One hole at infinite repulsion on a graph of eight sites and eleven bonds

Seven electrons, at most one to a site, move with the hopping T for each spin, whose one-particle matrix is also called T. For this Hamiltonian H, enclose the lowest eigenvalue E₀, and compare it with the fully polarized states, for
  (a) T = (c₁†c₂ + c₁†c₃ + c₂†c₃ + c₃†c₄ + c₃†c₅ + c₄†c₅ + c₄†c₆ + c₅†c₆ + c₆†c₇ + c₆†c₈ + c₇†c₈ + h.c.)
  (b) T = (2c₁†c₂ + c₁†c₃ + c₂†c₃ + 3c₃†c₄ + 3c₃†c₅ + 3c₄†c₅ + 3c₄†c₆ + 2c₅†c₆ + 2c₆†c₇ + 2c₆†c₈ + 3c₇†c₈ + h.c.)
  (c) T = (c₁†c₂ + c₁†c₃ + c₂†c₃ + 2c₃†c₄ + 2c₃†c₅ + 2c₄†c₅ + 2c₄†c₆ + 2c₅†c₆ + 2c₆†c₇ + 2c₆†c₈ + c₇†c₈ + h.c.)
  (d) T = (2c₁†c₂ + c₁†c₃ + c₂†c₃ + 2c₃†c₄ + 2c₃†c₅ + 3c₄†c₅ + 2c₄†c₆ + 2c₅†c₆ + c₆†c₇ + c₆†c₈ + 2c₇†c₈ + h.c.)

Bounds are rounded outwards (lower ones down, upper ones up). Percentages come from the rounded numbers as printed.

(a) Split a state by the hole's site. Each hop maps one part unitarily onto another, so by Cauchy–Schwarz the energy is at least that of one particle whose amplitudes are the parts' norms, with every hopping negative (Nagaoka). For a positive vector, the least ratio of image to vector bounds that matrix from below. The negative hoppings map (1, 1, 2, 2, 2, 2, 1, 1) to (−3, −3, −6, −6, −6, −6, −3, −3), so E₀ ≥ −3.

Among polarized electrons the hole moves with −T. Here −T already has only negative hoppings, so a polarized state is a ground state. The amplitudes (1, 1, 2, 2, 2, 2, 1, 1) go to (−3, −3, −6, −6, −6, −6, −3, −3), and ⟨H⟩ = −60/20 = −3. The bounds meet, so E₀ = −3.

(b) The negative hoppings map (4, 4, 19, 24, 22, 20, 9, 9) to (−27, −27, −146, −183, −169, −152, −67, −67), so E₀ ≥ −146/19 ≥ −7.6843.

Here −T already has only negative hoppings, so a polarized state is a ground state. The amplitudes (1, 1, 7, 9, 8, 7, 3, 3) go to (−9, −9, −53, −66, −62, −55, −23, −23), and ⟨H⟩ = −2002/263 ≤ −7.6121.

Hence −7.6843 ≤ E₀ ≤ −7.6121, a gap of 0.95% of the trial energy's depth below the spectrum's mean (at 0). Numerically (uncertified) E₀ ≈ −7.6189, so the lower bound has 91% of the slack.

(c) The negative hoppings map (4, 4, 17, 22, 22, 23, 10, 10) to (−21, −21, −96, −124, −124, −128, −56, −56), so E₀ ≥ −96/17 ≥ −5.6471.

Here −T already has only negative hoppings, so a polarized state is a ground state. The amplitudes (1, 1, 4, 5, 5, 5, 2, 2) go to (−5, −5, −22, −28, −28, −28, −12, −12), and ⟨H⟩ = −566/101 ≤ −5.6039.

Hence −5.6471 ≤ E₀ ≤ −5.6039, a gap of 0.77% of the trial energy's depth below the spectrum's mean (at 0). Numerically E₀ ≈ −5.6101, so the lower bound has 86% of the slack.

(d) The negative hoppings map (1, 1, 3, 4, 4, 3, 1, 1) to (−5, −5, −18, −24, −24, −18, −5, −5), so E₀ ≥ −6.

Here −T already has only negative hoppings, so a polarized state is a ground state. The amplitudes (1, 1, 5, 7, 7, 5, 1, 1) go to (−7, −7, −30, −41, −41, −30, −7, −7), and ⟨H⟩ = −902/152 = −451/76 ≤ −5.9342.

Hence −6 ≤ E₀ ≤ −5.9342, a gap of 1.1% of the trial energy's depth below the spectrum's mean (at 0). Numerically E₀ ≈ −5.9433, so the lower bound has 86% of the slack.